How much charge puts AlHe¹⁴⁺'s 1sσ level at −78.125?

An electron in ℝ³ has H = −½Δ − λ(13/r_A + 2/r_B) in atomic units, with A and B fixed 0.08 apart. 1sσ is the lowest level with axial angular momentum 0. We enclose the coupling λ at which its energy is −78.125.

Bounds are rounded outwards (lower ones down, upper ones up), and the denominator ⟨P·WP⟩ is rounded down. Gaps come from the printed bounds.

Put ξ = (r_A+r_B)/0.08, η = (r_B−r_A)/0.08 and ψ = e^(−0.5ξ)P(ξ,η). Times 2r_Ar_B, the equation becomes LP = λWP, with W = 1.2ξ + 0.88η ≥ 0.32 and
LP = −(ξ²−1)(P_ξξ − P_ξ) − 2ξ(P_ξ − 0.5P) − (1−η²)(P_ηη − 0.25P) + 2ηP_η.
L is symmetric for the weight e^(−ξ), under which ξ and η are independent, with ⟨ξ⟩ = 2, ⟨ξ²⟩ = 5, ⟨η²⟩ = 1/3, ⟨η⁴⟩ = 1/5, ⟨η⁶⟩ = 1/7 and ⟨η⁸⟩ = 1/9.

λ is the lowest eigenvalue of this problem, and Temple's bound needs a floor ρ under the second. The values of 1/λ are the eigenvalues of the attraction relative to −½Δ + 78.125. For one charge Z they are (2/25)Z times 1 (once), 1/2, 1/3, …, from hydrogen's levels at m = 0. By Weyl's inequality, the sum's second is at most A's second plus B's first. So 1/λ₂ ≤ (26/25)(1/2) + (4/25)(1), and ρ = 25/17 will do. Adding the two top ones already gives λ ≥ 5/6.

L acts as
L(1) = 0.25 + ξ − 0.25η²,
L(η) = 2.25η + ξη − 0.25η³,
L(η²) = −2 + 6.25η² + ξη² − 0.25η⁴,
so P = 10 + 4η + η² has LP = 0.5 + 10ξ + 9η + 4ξη + 3.75η² + ξη² − η³ − 0.25η⁴ and WP = 12ξ + 8.8η + 4.8ξη + 3.52η² + 1.2ξη² + 0.88η³.
Then ⟨P·LP⟩/⟨P·WP⟩ ≈ 253.4810/294.1546, the mean, is between 0.86172 and 0.86173, so λ ≤ 0.86173. The residual f = LP − 0.86WP is
0.5 − 0.32ξ + 1.432η − 0.128ξη + 0.7228η² − 0.032ξη² − 1.7568η³ − 0.25η⁴.
Averaged over η, f² is about 0.6189 − 0.4921ξ + 0.1149ξ², and its exact coefficients give ⟨f²⟩ ≤ 0.210. The variance is at most ⟨f²/W⟩/⟨P·WP⟩, and W ≥ 0.32 puts that under 0.210/(0.32×294.1546) ≤ 0.00224. Temple's bound, mean − variance/(ρ − mean), is λ ≥ 0.86172 − 0.00224/(25/17 − 0.86173) ≥ 0.8580.

Goerisch's device recovers what W ≥ 0.32 wastes: for any polynomial w, ⟨f²/W⟩ ≤ 2⟨fw⟩ − ⟨Ww²⟩ + ⟨(f−Ww)²⟩/0.32. From 0.657 at w = 0, the best w of degrees (0,1) in ξ and η gives 0.584 (λ ≥ 0.85845), (1,2) gives 0.367 (λ ≥ 0.85967), (1,4) gives 0.189 (λ ≥ 0.86066), (2,6) gives 0.132 (λ ≥ 0.86098) and (4,8) gives 0.108 (λ ≥ 0.86111).

At w = 0, dropping any term but the 10 from 10 + 4η + η² leaves [0.361, 0.904] without 4η and [0.808, 0.864] without η².

Lehmann's method maximizes Temple's bound over all P of given degrees in ξ and η, still with ρ = 25/17. The small w has the same degrees as P, and the large w, which the gap refers to, one more in ξ and two more in η. Each row raises whichever degree turns out to help more.
degrees | λ ≥ (small w) | λ ≥ (large w) | λ ≤ | gap/λ | time
(0,0) | 0.429 | 0.775 | 0.903 | 15% | 1 ms
(0,1) | 0.8243 | 0.8535 | 0.8633 | 1.1% | 2 ms
(0,2) | 0.85893 | 0.86086 | 0.86172 | 0.10% | 3 ms
(1,2) | 0.86062 | 0.86126 | 0.86160 | 0.039% | 8 ms
(1,3) | 0.86122 | 0.86143 | 0.86159 | 0.019% | 10 ms
(2,3) | 0.861469 | 0.861528 | 0.861572 | 0.0051% | 20 ms
(3,3) | 0.861533 | 0.861554 | 0.861571 | 0.0020% | 40 ms
(4,3) | 0.8615524 | 0.8615631 | 0.8615699 | 0.00079% | 60 ms
(5,3) | 0.8615586 | 0.8615660 | 0.8615698 | 0.00044% | 0.1 s

By scaling, charges 13 and 2 at the distance 0.08λ have the energy (−78.125)/λ². By the virial theorem, distance times energy falls as they part, so AlHe¹⁴⁺ at 0.08 has 1sσ below (−78.125)/0.86157 ≤ −90.67.